Relaxation rate of a kinetically constrained spin chain

In equilibrium the sites of an infinite chain independently hold 0 or 1, with probabilities 1/4 and 3/4. Site i is redrawn at rate 1 in the surroundings 1·00, 1·01, 1·11 and at rate 2 in the surroundings 0·01, 0·10, 0·11 (the dot is site i), and is frozen otherwise. Bound the generator's gap Δ.

All bounds are rounded outwards (lower ones down, upper ones up). The percentage width comes from the printed bounds.

Minus the generator is H = Σhᵢ, where hᵢ = g(1 − average over site i), and the rate g depends on the context, which is written with a dot for that site. A site with 11 on its right is always mobile, so that string can spread to free any site, and only constants are invariant.

On 2 free sites (in parentheses) between fixed ones, the slowest blocks of H are
0(00,01,10,11)01: [[6,−6,0,0], [−2,8,0,−6], [0,0,3,−3], [0,−2,−1,3]]/4, characteristic polynomial x(8x³ − 40x² + 57x − 24), eigenvalues 0, 0.789, 1.31, 2.90
0(00,01,10,11)10: [[6,−3,−3,0], [−1,4,0,−3], [−1,0,1,0], [0,−1,0,1]]/2, characteristic polynomial x(x − 2)(x² − 4x + 1), eigenvalues 0, 2 − √3, 2, 2 + √3
0(01,10,11)00: [[6,0,−6], [0,3,−3], [−2,−1,3]]/4, characteristic polynomial x(8x² − 24x + 15), eigenvalues 0, (6 − √6)/4, (6 + √6)/4
1(00,10,11)00: [[3,−3,0], [−1,4,−3], [0,−1,1]]/4, characteristic polynomial x(16x² − 32x + 13), eigenvalues 0, (4 − √3)/4, (4 + √3)/4
1(00,01,10,11)01: [[9,−6,−3,0], [−2,2,0,0], [−1,0,4,−3], [0,0,−1,1]]/4, characteristic polynomial x(16x³ − 64x² + 59x − 8), eigenvalues 0, 0.163, 1.13, 2.71
1(00,01,10,11)10: [[9,−6,−3,0], [−2,5,0,−3], [−1,0,1,0], [0,−1,0,1]]/4, characteristic polynomial x(x − 1)(2x² − 6x + 1), eigenvalues 0, (3 − √7)/2, 1, (3 + √7)/2

On 3 free sites, the slowest blocks of H are
1(000,001,010,011,100,101,110,111)00: [[3,0,0,0,−3,0,0,0], [0,9,0,−6,0,−3,0,0], [0,0,3,−3,0,0,0,0], [0,−2,−1,6,0,0,0,−3], [−1,0,0,0,4,0,−3,0], [0,−1,0,0,0,1,0,0], [0,0,0,0,−1,0,4,−3], [0,0,0,−1,0,0,−1,2]]/4, characteristic polynomial x(x − 1)(256x⁶ − 1792x⁵ + 4544x⁴ − 5264x³ + 2859x² − 681x + 54), eigenvalues 0, 0.155, 0.365, 0.581, 1, …
1(000,001,010,011,100,101,110,111)10: [[15,−6,−6,0,−3,0,0,0], [−2,11,0,−6,0,−3,0,0], [−2,0,2,0,0,0,0,0], [0,−2,0,5,0,0,0,−3], [−1,0,0,0,10,−6,−3,0], [0,−1,0,0,−2,6,0,−3], [0,0,0,0,−1,0,1,0], [0,0,0,−1,0,−1,0,2]]/4, characteristic polynomial x(512x⁷ − 6656x⁶ + 32992x⁵ − 78944x⁴ + 95260x³ − 55838x² + 13793x − 1152), eigenvalues 0, 0.180, 0.272, 1.06, 1.13, …

A short certificate, checked exactly, is M = 0.32{h₁,h₂} + 0.35{h₂,h₃} + 0.33{h₃,h₄} + 0.4{h₁,h₃} + 0.6{h₂,h₄} + {h₁,h₄} + ΣᵢΣ_P aᵢ(P) g(P) Pᵢ ≥ 0, where h = Σg(P) P, with one projector P for each context:
context | g | a₁, a₂, a₃, a₄ | g − Σa
0·01 | 2 | 0.2, 0.7, 0.5, 0.47 | 0.13
0·10 | 2 | −0.05, 0.4, 0.85, 0.67 | 0.13
0·11 | 2 | 0.25, 0.4, 0.8, 0.42 | 0.13
1·00 | 1 | 0.15, 0.3, 0.3, 0.12 | 0.13
1·01 | 1 | −0.05, 0.4, 0.5, 0.02 | 0.13
1·11 | 1 | 0.2, 0.7, 0.05, −0.08 | 0.13
The anticommutators have total weight 1 at each distance up to 3, as in H², and farther terms commute and have products ≥ 0. So the translates of M add up to at most H² − 0.13H, and Δ ≥ 0.13.

Upper bounds. A test function Σₓe^(ikx)uₓ gives Δ ≤ f/S, its Dirichlet form over its variance, per site. Below, [w] is 1 where the string w occurs and 0 elsewhere. For u = [110] at k = π/2, f sums probability × rate × |change|² over one direction of each move that contributes: 0(1→0)10 9/256 × 1/2 × 1; 01(1→0)0 9/256 × 1/4 × 1; 11(1→0)0 27/256 × 1/4 × 2; 11(1→0)11 243/1024 × 1/4 × 1. S is the Fourier sum of the covariances at all distances, and both come from unrounded values. The best few distinct bounds from each length of string, with k the best multiple of π/2 or π/3 for each u:
u | mean | covariance at distance 0, 1, … | k | S | f | Δ ≤
[0] | 1/4 | 3/16 | 0 | 3/16 | 207/1024 | 69/64
[10] | 3/16 | 39/256, −9/256 | π | 57/256 | 243/1024 | 81/76
[11] | 9/16 | 63/256, 27/256 | 0 | 117/256 | 27/64 | 12/13
[010] | 3/64 | 183/4096, −9/4096, 27/4096 | π | 255/4096 | 261/4096 | 87/85
[110] | 9/64 | 495/4096, −81/4096, −81/4096 | π/2 | 657/4096 | 567/4096 | 63/73
[1110] | 27/256 | 0.0943, −729/65536, −729/65536, −729/65536 | π/2 | 7641/65536 | 2025/16384 | 300/283
[11010] | 27/1024 | 0.0257, −0.000695, −0.000695, −0.000695, … | 2π/3 | 27/1024 | 4455/131072 | 165/128
[111010] | 81/4096 | 0.0194, −0.000391, −0.000391, −0.000391, … | π/3 | 0.0202 | 0.0302 | 1.50
Optimizing u on 2, 3, 7, 9 sites (2, 4, 64, 256 parameters, 0.4 s) gives Δ ≤ 0.922, 0.807, 0.687, 0.685 at k = 0, 17π/48, 7π/16, 7π/16.

Lower bounds. Let εₘ be the least nonzero level of m consecutive terms with the worst fixed boundary. Terms more than 2 apart commute, so their products are ≥ 0, and ‖h‖ ≤ 2. Squaring the block and adding its translates, as Knabe did, then gives Δ ≥ (mεₘ − 2² × 2)/(m − 2), which no length below makes positive. More flexibly, a semidefinite program makes Σᵢⱼhᵢhⱼ/(m − |i − j|) − γΣhᵢ/m + Y⊗1 − 1⊗Y ≥ 0 on the block, where Y acts on the excited states of m − 1 terms, within each class of strings that they connect. Over all translates Y cancels and only distant products are missing, so H² ≥ γH and Δ ≥ γ.
m | largest matrix | εₘ ≥ | that boundary | unknowns in Y | γ | seconds
3 | 8 | 0.1549 | 1…00 | 42 | 0.0533 | 0.05
4 | 16 | 0.1627 | 1…00 | 217 | 0.168 | 0.06
5 | 32 | 0.1715 | 1…00 | 945 | 0.170 | 0.4
6 | 64 | 0.1713 | 1…00 | 3937 | 0.171 | 14
7 | 128 | 0.1709 | 1…00 | – | not run | 0.08
8 | 256 | 0.1706 | 1…00 | – | not run | 0.3

What mattered at m = 5. Each version of that inequality is limited by a worst block state (uncertified), whose products at distance 0, 1, … add up to about the best γ, in units of its energy. With Y = 0 it has <1, 1, 58, 38, 3% of its energy on successive terms, whereas Y forces equal shares.
version | % of its energy in the leading contexts | products by distance | γ
Y = 0 | 0·10: 37, 1·01: 32, 1·11: 12, 0·01: 10, the rest: 9 | 1.514, −1.657, −0.020, 0.007, 0.0001 | none
no products beyond distance 2 | 1·00: 85, 1·11: 9, 0·10: 2, 0·11: 2, the rest: 2 | 1.044, −0.815, −0.124 | 0.105
full | 1·00: 96, 1·11: 2, 0·10: 1, the rest: 1 | 1.017, −0.851, −0.021, 0.025, 0.001 | 0.170

So 0.171 ≤ Δ ≤ 0.685, a width of 75% of the upper bound.